Six-state clock model on the zincblende lattice, with J₁ and J₂

The infinite zincblende lattice has sites (0,0,0) of type A and (1,1,1) of type B, repeated with periods (2,2,0), (2,0,2) and (0,2,2), with metric R² = x² + y² + z². Each site has an angle φ that is a multiple of 60°, and H = Σ 2J cos(φᵢ − φⱼ), counting each pair once, with couplings labelled by symmetry class.

class | R² | example | pairs per site
1 | 3 | (0,0,0) to (1,1,1), A–B | 2
2 | 8 | (0,0,0) to (2,2,0), A–A | 3

Bound the ground-state energy per site, E₀, for (J₁, J₂) = (2, 1) and (−3, 1).

With spatial averages C = ⟨2cos(φᵢ − φⱼ)⟩, the energy per site is E = 2J₁C₁ + 3J₂C₂. An inequality that holds in every state of a small cluster can be averaged over all the cluster's symmetry images. That makes it a linear constraint on these moments in any configuration, periodic or not. Below, a, b, c, … are the values on a cluster's sites, in order, and brackets give the classes of their pairs. Each step adds a constraint that the last optimum violates, and minimizes E again. The steps were picked from a wider search, with the final certificate known.

For (2, 1), E = 4C₁ + 3C₂. Term by term, E ≥ −14 at the moments (C₁, C₂) = (−2, −2).
On the triangle a (0,0,0), b (2,2,0), c (1,1,1) [ac, bc in class 1; ab in 2], with [ab] for 2cos(a − b), 2[ab] + 3[ac] + 3[bc] ≥ −8 in all 6³ states, so L₁ = 4 + 3C₁ + C₂ ≥ 0. It was −4 at the last optimum; now linear programming gives E ≥ −26/3 at (−2/3, −2).
On the equilateral triangle a (2,−2,0), b (0,0,0), c (2,0,2) [all pairs in class 2], [ab] + [ac] + [bc] ≥ −3 in all 6³ states, so L₂ = 1 + C₂ ≥ 0. It was −1; now E ≥ −7 at (−1, −1).
On the centred tetrahedron a (0,0,0), b (2,2,0), c (1,1,1), d (2,0,2), e (0,2,2), add these lines, whose means follow the arrows:
  3([ac] + [bc] + [cd] + [ce]) → 12C₁
  2([ab] + [ad] + [ae] + [bd] + [be] + [de]) → 12C₂
Over 6⁵ states the least sum is −12, so L₃ = 1 + C₁ + C₂ ≥ 0. It was −1; now E ≥ −9/2 at (−3/2, 1/2).
On the sites of L₃, add:
  5([ac] + [bc] + [cd] + [ce]) → 20C₁
  2([ab] + [ad] + [ae] + [bd] + [be] + [de]) → 12C₂
Over 6⁵ states the least sum is −20, so L₄ = 5 + 5C₁ + 3C₂ ≥ 0. It was −1; now E ≥ −4 at (−1, 0).
The certificate is E + 4 = (3/2)L₃ + (1/2)L₄, in which no term is negative. From above, a search of periodic cells suggests φ = 300° where y ≡ 0 mod 4; φ = 180° for 2; otherwise φ = 60° (4-site cell). Per cell 2cos(φᵢ − φⱼ) sums to −8 over 8 and 0 over 12 pairs, which matches the optimum, so E₀ = −4.
Relative to the ordering energy (a uniformly random configuration’s energy minus this one’s), 4, the gap went 250%, 117%, 75%, 13%, 0, and dropping one constraint reopens it to 15% (L₃) or 13% (L₄). For general couplings the multipliers are (15J₂ − 6J₁)/2 on L₃ and (2J₁ − 3J₂)/2 on L₄. Varying J₂ alone, the proof holds for 4/5 ≤ J₂ ≤ 4/3. Below 4/5 the structure is beaten by φ = 240° at (0,0,0); φ = 120° at (2,0,2); φ = 180° at (2,2,0), (0,2,2); otherwise φ = 0°, with periods (4,0,0), (0,4,0), (0,0,4) (8-site cell), with moments (−3/2, 5/6). Above 4/3 it is beaten by φ = 300° where 2x + z ≡ 0 mod 6; φ = 240° for 1; φ = 180° for 2; φ = 120° for 3; φ = 60° for 4; otherwise φ = 0° (6-site cell), with moments (−1/2, −1/2).

For (−3, 1), E = −6C₁ + 3C₂. With L₁ to L₄, E ≥ −15 at (2, −1).
On the sites of L₁, 2[ab] − 3[ac] − 3[bc] ≥ −8 in all 6³ states, so L₅ = 4 − 3C₁ + C₂ ≥ 0. It was −3; now E ≥ −9 at (1, −1).
On the sites of L₃, add:
  −5([ac] + [bc] + [cd] + [ce]) → −20C₁
  2([ab] + [ad] + [ae] + [bd] + [be] + [de]) → 12C₂
Over 6⁵ states the least sum is −20, so L₆ = 5 − 5C₁ + 3C₂ ≥ 0. It was −3; now E ≥ −27/4 at (7/4, 5/4).
On the sites of L₃, add:
  −7([ac] + [bc] + [cd] + [ce]) → −28C₁
  2([ab] + [ad] + [ae] + [bd] + [be] + [de]) → 12C₂
Over 6⁵ states the least sum is −32, so L₇ = 8 − 7C₁ + 3C₂ ≥ 0. It was −1/2; now E ≥ −13/2 at (3/2, 5/6).
The certificate is E + 13/2 = (1/2)L₆ + (1/2)L₇. Take φ = 180° at (0,0,0); φ = 60° at (0,2,2); otherwise φ = 120°, with periods (4,0,0), (0,4,0), (0,0,4) (8-site cell). Per cell 2cos(φᵢ − φⱼ) sums to 24 over 16 and 20 over 24 pairs, which matches the optimum, so E₀ = −13/2.
Relative to the ordering energy, 13/2, the gap went 131%, 38%, 3.8%, 0, and dropping one constraint reopens it to 12% (L₆) or 3.8% (L₇). The simpler choice of φ = 0° everywhere has moments (2, 2), so the certificate's nonzero term is L₆ = 1, and it lies (1/2)·1 = 1/2 above the lower bound.

The searches whose results were kept took 0.07 s, with candidate clusters already listed.